Is there a complete gap above band 2 of an oblique lattice with plane group p1?

An atom in the infinite continuum has H = −∇² + V with

V = 1.5 cos x − 0.6 cos y + sin(x − y).

The coordinates are the phases bᵢ·r of the cell's reciprocal basis, so ∇² = ∂x² + 0.5∂x∂y + 1.25∂y², with energies in units of ħ²b₁²/2m. Reciprocal vectors G = (h, j) have integer entries, and |G|² = h² + 0.5hj + 1.25j². Bound Δ = min E₃(k) − max E₂(k), over the whole Brillouin zone of the primitive cell. Γ is the point k = 0.

Bounds are rounded outwards (lower ones down, upper ones up), and squared distances are rounded up. Percentages and bounds on Δ come from the printed numbers, unless marked “before rounding” or “by slope”.

Term by term V ≥ −(1.5×1 + 0.6×1 + 1×1) = −3.1, and subdividing the cell proves V ≥ v = −2.75. Treated as separate oscillators (uncertified), the wells give Δ ≈ 0.72.

well at (in units of π) | per primitive cell | V | curvatures κ | quanta √(2κ) | lowest level
(1.09, 1.74) | 1 | −2.74 | 1.10, 2.42 | 1.48, 2.20 | −0.90

Symmetry and time reversal leave 1/2 of the zone, a polygon with corners (5/38, −10/19), (−5/38, 10/19), (23/38, −8/19), (15/38, 8/19) and (15/38, −11/19), where |k|² ≤ 35/76. Plane waves up to a cutoff give upper bounds. On the rest H(k) ≥ d(G) = (|G| − |k|max)² − 2.75. If every d exceeds 0.7, subtracting Σ V|G⟩⟨G|V/(d − 0.7) over them (Schur) gives a lower matrix, whose levels below 0.7 are lower bounds at every k. Where a coarse search puts the edges, the two matrices give:

G² up to | waves | least d | E₂ at Γ | E₃ at about (0.468, −0.274)
4 | 11 | (√4.25 − 0.679)² − 2.75 ≈ −0.8 | ≤ 0.259, no lower bound | ≤ 0.623, no lower bound
7 | 23 | (√8.75 − 0.679)² − 2.75 ≈ 2.4 | [0.170, 0.191] | [0.388, 0.469]
17 | 51 | (√18.25 − 0.679)² − 2.75 ≈ 10.2 | [0.186267, 0.186272] | [0.445956, 0.445978]

With 51 waves, the symmetry points and corners show that Δ ≤ 0.478 − 0.186 = 0.292:

k | levels for V = 0 | lower bands, roughly | E₂ | E₃
Γ | 0, 1 (×2) | −1.12 | [0.186, 0.187] | [0.556, 0.557]
(1/2, 0) | 1/4 (×2), 5/4 (×2) | −1.11 | [0.120, 0.121] | [0.528, 0.529]
(0, 1/2) | 5/16 (×2), 17/16 (×2) | −1.07 | [−0.143, −0.142] | [0.594, 0.595]
(1/2, −1/2) | 7/16 (×2), 11/16 (×2) | −1.07 | [−0.110, −0.109] | [0.477, 0.478]
(5/38, −10/19) | 0.33 (×2), 0.83 | −1.07 | [−0.138, −0.137] | [0.571, 0.572]
(23/38, −8/19) | 0.46 (×3) | −1.07 | [−0.105, −0.104] | [0.481, 0.482]

In between, use that H(k) − |k|² is affine in k. Cut the domain into six cells and freeze the two lowest states of each centre. Their top Ritz value is at least E₂ and convex in k, so the corners prove E₂ ≤ 0.445:

corners | top Ritz value there
(0, 0), (−5/38, 10/19), (15/38, 8/19) | 0.417, −0.106, 0.019
(5/38, −10/19), (0, 0), (5/19, −1/19) | −0.009, 0.313, 0.299
(5/38, −10/19), (23/38, −8/19), (5/19, −1/19) | −0.002, −0.031, 0.309
(5/38, −10/19), (23/38, −8/19), (15/38, −11/19) | −0.065, 0.004, −0.102
(5/19, −1/19), (0, 0), (15/38, 8/19) | 0.276, 0.337, 0.135
(5/19, −1/19), (23/38, −8/19), (15/38, 8/19) | 0.194, 0.341, 0.445

For E₃, cut the domain afresh, and in each cell add to the lower matrix a large multiple of the projector on the centre's two lowest states. That has rank two, so the least eigenvalue μ is still at most E₃. For any point c, μ − |k − c|² is concave in k, so its least value at the corners bounds the whole cell. With rounded entries this gives E₃ ≥ −0.061:

corners | μ there | c | squared distance to c | least difference
(0, 0), (−5/38, 10/19), (15/38, 8/19) | 0.389, 0.520, 0.406 | (0.19, 0.2) | 0.106, 0.185, 0.126 | 0.280
(5/38, −10/19), (0, 0), (5/19, −1/19) | 0.544, 0.466, 0.409 | (0.22, −0.19) | 0.165, 0.073, 0.029 | 0.379
(5/38, −10/19), (23/38, −8/19), (5/19, −1/19) | 0.521, 0.412, 0.387 | (0.37, −0.25) | 0.186, 0.072, 0.050 | 0.335
(5/38, −10/19), (23/38, −8/19), (15/38, −11/19) | 0.513, 0.413, 0.479 | (0.46, −0.45) | 0.128, 0.025, 0.030 | 0.385
(5/19, −1/19), (0, 0), (15/38, 8/19) | 0.443, 0.469, 0.381 | (0.24, 0.25) | 0.112, 0.166, 0.074 | 0.303
(5/19, −1/19), (23/38, −8/19), (15/38, 8/19) | 0.497, 0.160, 0.145 | (0.5, 0.01) | 0.069, 0.221, 0.201 | −0.061

Conversely, E₂ ≥ 0.186267 at Γ and E₃ ≤ 0.443481 at about (0.456, −0.232), found by the bisection below, so Δ ≤ 0.257214. The slack is the distance to that, as a share of its size. Now bisect the worst cell repeatedly, each half keeping its parent's bound if that is better. Here the corner values and distances aren't rounded. For comparison, the last column uses only that √(E + 2.75) has slope at most 1 in k, with at least as many cells.

cells | max E₂ ≤ | min E₃ ≥ | Δ ≥ | slack | time | Δ ≥, by slope
3 + 3 | 1.457 | −0.300 | −1.757 | 783% | 16 ms | −4.738
6 + 6 | 0.445 | −0.058 | −0.503 | 296% | 46 ms | −3.003
24 + 24 | 0.242 | 0.418 | 0.176 | 32% | 0.2 s | −0.993
100 + 100 | 0.18657 | 0.44342 | 0.25685 | 0.14% | 0.99 s | −0.242
400 + 100 | 0.186272 | 0.443427 | 0.257155 | 0.023% | 1.9 s | 0.071

So 0.257155 ≤ Δ ≤ 0.257214, and the gap is complete. Before rounding, the cutoff's uncertainty in the two levels behind the upper bound makes up 41% of this interval. Discarding the cells whose bounds rule them out puts the maximum within 0.0069 of Γ and the minimum within 0.073 of (0.456, −0.232), up to symmetry, so the gap is indirect. The symmetry points and corners alone overestimate Δ by at least 0.477 − 0.187 − 0.2573 = 0.0327. The oscillator estimate is about 2.8 times the gap.

The same proof at other depths gives:

V scaled by | max E₂ | min E₃ | Δ
0.25 | [0.918, 0.919] | [0.603, 0.604] | [−0.316, −0.314]
0.5 | [0.730, 0.731] | [0.621, 0.622] | [−0.110, −0.108]
0.75 | [0.480, 0.481] | [0.563, 0.564] | [0.082, 0.084]
1 | [0.186267, 0.186272] | [0.443427, 0.443481] | [0.257155, 0.257214]

The gap opens between 0.5 and 0.75 times this depth.